Can one electron bind five equal nuclei as a square pyramid? Bounding the critical charge with a few certificates

An electron moves around these fixed nuclei, whose positions in bohr are R times these (x, y, z):
  1: charge 1 at (0, 0, 0.56)
  2: charge 1 at (0.71, 0, −0.14)
  3: charge 1 at (0, 0.71, −0.14)
  4: charge 1 at (−0.71, 0, −0.14)
  5: charge 1 at (0, −0.71, −0.14)
E(R) is the ground-state energy. In atomic units, without the constant repulsion between the nuclei, H = −∇²/2 + V, where V is the sum over the nuclei of −(charge)/(distance from the nucleus). Write Δ for ∇².

The nuclei repel with an energy C/R, where C, the sum of their inverse distances at R = 1, is just over 9.404. If every nucleus has charge Z ≤ 2 instead, and all distances are divided by Z, the total energy is Z²(E(R) + ZC/R). An atom and bare nuclei far apart have −Z²/2. So the shape is bound only if
  ZC < −R(E(R) + 1/2).
Variational calculations with many Gaussians find the right side largest near R = 2.5, where E ≈ −2.3640 makes it 4.660 (computed). So the condition can be met up to about Z = 0.496. The task is to prove, without a basis set, that the right side is at most K = 4.8 for every R up to 10.

A few values of R are enough. With lengths in units of R, R²H is the kinetic energy plus R times a fixed potential, so R²E(R) is a minimum of linear functions of R. It is therefore concave, and lies above its chords. It is 0 at R = 0. The claim is that it lies above the parabola −R²/2 − KR. If a proved bound E ≥ e puts it above by a margin
  m = R²(1/2 + e) + KR,
call √(2m) that point's radius. The chord between two points R₁ < R₂ stays above the parabola if R₂ − R₁ is at most the sum of their radii, since the tangent from each point touches the parabola one radius away. So it is enough to cover the range from 0 to 10 with intervals of these radii, the last of them centred at 10 or beyond.

The local energy of φ = exp(−S) is
  W = Hφ/φ = V + ΔS/2 − |∇S|²/2.
For any state ψ, integration by parts gives ⟨ψ|H − W|ψ⟩ = ∫|∇ψ − ψ∇φ/φ|²/2 ≥ 0, so E ≥ inf W (Barta's inequality). Here S must be finite inside the region. It may have cusps, but no kink across a surface, which would add a delta function to W. “Proved” means that W ≥ the bound was verified for all configurations by interval arithmetic on boxes, with 1/r as a coordinate far away, and with each pole bounded through its coefficient. Proved bounds on E, and their radii, are rounded down.

Terms that are alike share a coefficient, and are written as sums:
  Σ is over all the nuclei
  Σ_A is over nucleus 1
  Σ_B is over nuclei 2, 3, 4 and 5
  Σ_K is over the pairs (1, 2), (1, 3), (1, 4) and (1, 5), 1.0R apart
  Σ_L is over the pairs (2, 3), (2, 5), (3, 4) and (4, 5), 1.0R apart
  Σ_M is over the pairs (2, 4) and (3, 5), 1.4R apart
  Σ_T is over the triples (1, 2, 3), (1, 2, 5), (1, 3, 4) and (1, 4, 5)
Inside a sum, a, b and d are the electron's distances from the first, second and third nucleus. So |∇a| = 1 and Δa = 2/a, and c = ∇a·∇b is the cosine of the angle between the directions to the two nuclei. Also r² = x² + y² + z².

Each new term in S comes from a scan of simple ones, with constants sized from the charges and the variational calculation at that R. Every candidate in turn is added, with all the coefficients roughly optimized, and one is picked by how much of the gap to the computed E it closes, with a penalty for its length. The other candidates shown are sampled afterwards, favouring those that gain, but leaving out any that beat it or nearly tie.

Round 1. Try R = 0.7. There E ≈ −5.76 (computed), which would allow a radius of 1.3. With only the terms Σ_A(a) and Σ_B(a), S loses too much of the margin. Try about 20 candidates for another term, including these:
  term | best bound | radius
  ln(Σ(1/(1 + a))) | −6.42 | 0.96
  1/Σ(1/(1 + a)) | −6.01 | 1.1
  ln(2 Σ_A(exp(−a)) + Σ_B(exp(−a))) | −6.00 | 1.2
  ln(Σ(exp(−2a))) | −5.91 | 1.2
Keep ln(Σ(exp(−2a))).
With S = 0.4 Σ_A(a) + 0.3 Σ_B(a) − 0.7 ln(Σ(exp(−2a))), E ≥ −6 is proved.
So m = 0.7²(1/2 − 6) + 4.8×0.7 ≈ 0.665, and the radius is at least 1.15, which reaches from 0 to 1.85. The intervals now reach R = 1.85.

Round 2. Step beyond the intervals by about the last radius, and try R = 3. There E ≈ −2.047 (computed), which would allow a radius of 0.98. The terms so far give at best −2.39 (computed), which loses too much of the margin. Try about 140 candidates for another term, including these:
  term | best bound | radius
  Σ_A(ln(0.5 + a²)) | −2.37 | none
  Σ_M(1/(5 + ab)) | −2.35 | none
  ln(1.5 Σ_A(exp(−a)) + Σ_B(exp(−a))) | −2.11 | none
Keep ln(1.5 Σ_A(exp(−a)) + Σ_B(exp(−a))). That is still too low, so try about 130 candidates for another term, including these:
  term | best bound | radius
  Σ_T(abd/(a + b + d)³) | −2.101 | none
  ln(0.5 + r²) | −2.106 | none
  Σ_M((a − b)²) | −2.109 | none
Keep Σ_T(abd/(a + b + d)³). That is still too low, so try about 130 candidates for another term, including these:
  term | best bound | radius
  Σ_M(ln(2 + ab)) | −2.101 | none
  Σ_A(√(0.5 + a²)) | −2.099 | 0.13
  Σ_A(ln(2 + a²)) | −2.091 | 0.40
  ln(0.7 Σ_A(exp(−1.2a)) + Σ_B(exp(−1.2a))) | −2.095 | 0.30
Keep Σ_A(ln(2 + a²)). That is still too low, so try about 130 candidates for another term, including these:
  term | best bound | radius
  ln(Σ(1/(5 + a²))) | −2.088 | 0.46
  Σ_B(ln(2 + a²)) | −2.085 | 0.52
  Σ_B(ln(5 + a²)) | −2.089 | 0.44
Keep Σ_B(ln(2 + a²)). That still loses over half of the margin, but a new term, picked from about 130 candidates, gains too little to keep.
With S = 0.24 Σ_A(a) + 0.127 Σ_B(a) + 0.07 ln(Σ(exp(−2a))) − 1.4 ln(1.5 Σ_A(exp(−a)) + Σ_B(exp(−a))) − 2 Σ_T(abd/(a + b + d)³) − 0.28 Σ_A(ln(2 + a²)) − 0.07 Σ_B(ln(2 + a²)), E ≥ −2.087 is proved.
So m = 3²(1/2 − 2.087) + 4.8×3 ≈ 0.117, and the radius is at least 0.48, which reaches from 2.52 to 3.48. That leaves a hole between 1.85 and 2.52.

Round 3. Try R = 2.2, inside the hole. There E ≈ −2.611 (computed), which would allow a radius of 0.83.
With S = 0.23 Σ_A(a) + 0.137 Σ_B(a) + 0.038 ln(Σ(exp(−2a))) − 1.6 ln(1.5 Σ_A(exp(−a)) + Σ_B(exp(−a))) − 1.6 Σ_T(abd/(a + b + d)³) − 0.3 Σ_A(ln(2 + a²)) − 0.07 Σ_B(ln(2 + a²)), E ≥ −2.65 is proved.
So m = 2.2²(1/2 − 2.65) + 4.8×2.2 ≈ 0.154, and the radius is at least 0.55, which reaches from 1.65 to 2.75. The intervals now reach R = 3.48.

Round 4. Step beyond the intervals by about the last radius, and try R = 4. There E ≈ −1.628 (computed), which would allow a radius of 1.5. The terms so far give at best −1.703 (computed), which loses too much of the margin. Try about 130 candidates for another term, including these:
  term | best bound | radius
  ln(Σ(exp(−0.5a))) | −1.683 | 0.74
  Σ_A(ln(2 + a)) | −1.695 | 0.40
  Σ_K((a − b)⁴) | −1.677 | 0.86
Keep Σ_K((a − b)⁴). That is still too low, so try about 140 candidates for another term, including these:
  term | best bound | radius
  Σ_L((a − b)⁴) | −1.659 | 1.1
  ln(0.5 Σ_A(exp(−a)) + Σ_B(exp(−a))) | −1.674 | 0.91
  ln(0.7 Σ_A(exp(−0.5a)) + Σ_B(exp(−0.5a))) | −1.669 | 1.0
  Σ_M((a − b)⁴) | −1.657 | 1.2
Keep Σ_M((a − b)⁴).
With S = 0.23 Σ_A(a) + 0.13 Σ_B(a) + 0.03 ln(Σ(exp(−2a))) − 0.8 ln(1.5 Σ_A(exp(−a)) + Σ_B(exp(−a))) − 0.6 Σ_T(abd/(a + b + d)³) − 0.08 Σ_A(ln(2 + a²)) − 0.003 Σ_B(ln(2 + a²)) − 0.0003 Σ_K((a − b)⁴) − 0.0002 Σ_M((a − b)⁴), E ≥ −1.661 is proved.
So m = 4²(1/2 − 1.661) + 4.8×4 ≈ 0.624, and the radius is at least 1.11, which reaches from 2.89 to 5.11. The intervals now reach R = 5.11.

Round 5. Step beyond the intervals by about the last radius, and try R = 6. There E ≈ −1.198 (computed), which would allow a radius of 2.7.
With S = 0.15 Σ_A(a) + 0.09 Σ_B(a) + 0.06 ln(Σ(exp(−2a))) − 0.8 ln(1.5 Σ_A(exp(−a)) + Σ_B(exp(−a))) − 0.5 Σ_T(abd/(a + b + d)³) + 0.03 Σ_A(ln(2 + a²)) + 0.03 Σ_B(ln(2 + a²)) − 0.00009 Σ_K((a − b)⁴) − 0.00008 Σ_M((a − b)⁴), E ≥ −1.241 is proved.
So m = 6²(1/2 − 1.241) + 4.8×6 ≈ 2.124, and the radius is at least 2.06, which reaches from 3.94 to 8.06. The intervals now reach R = 8.06.

Round 6. The end of the range needs a certificate of its own, so try R = 10. There E ≈ −0.903 (computed), which would allow a radius of 3.9.
With S = 0.06 Σ_A(a) + 0.04 Σ_B(a) + 0.07 ln(Σ(exp(−2a))) − 0.9 ln(1.5 Σ_A(exp(−a)) + Σ_B(exp(−a))) + 0.07 Σ_A(ln(2 + a²)) + 0.07 Σ_B(ln(2 + a²)) − 0.000012 Σ_K((a − b)⁴) − 0.000014 Σ_M((a − b)⁴), E ≥ −0.927 is proved.
So m = 10²(1/2 − 0.927) + 4.8×10 ≈ 5.30, and the radius is at least 3.25, which reaches from 6.75 to 13.25. The intervals now reach R = 13.25.

These 6 certificates prove E(R) ≥ −1/2 − 4.8/R for all R ≤ 10. So at none of those sizes can one electron bind this shape if 0.511 ≤ Z ≤ 2, where the lower end is just over K/C. In particular, H₅⁴⁺ is not bound in this shape at any of these sizes.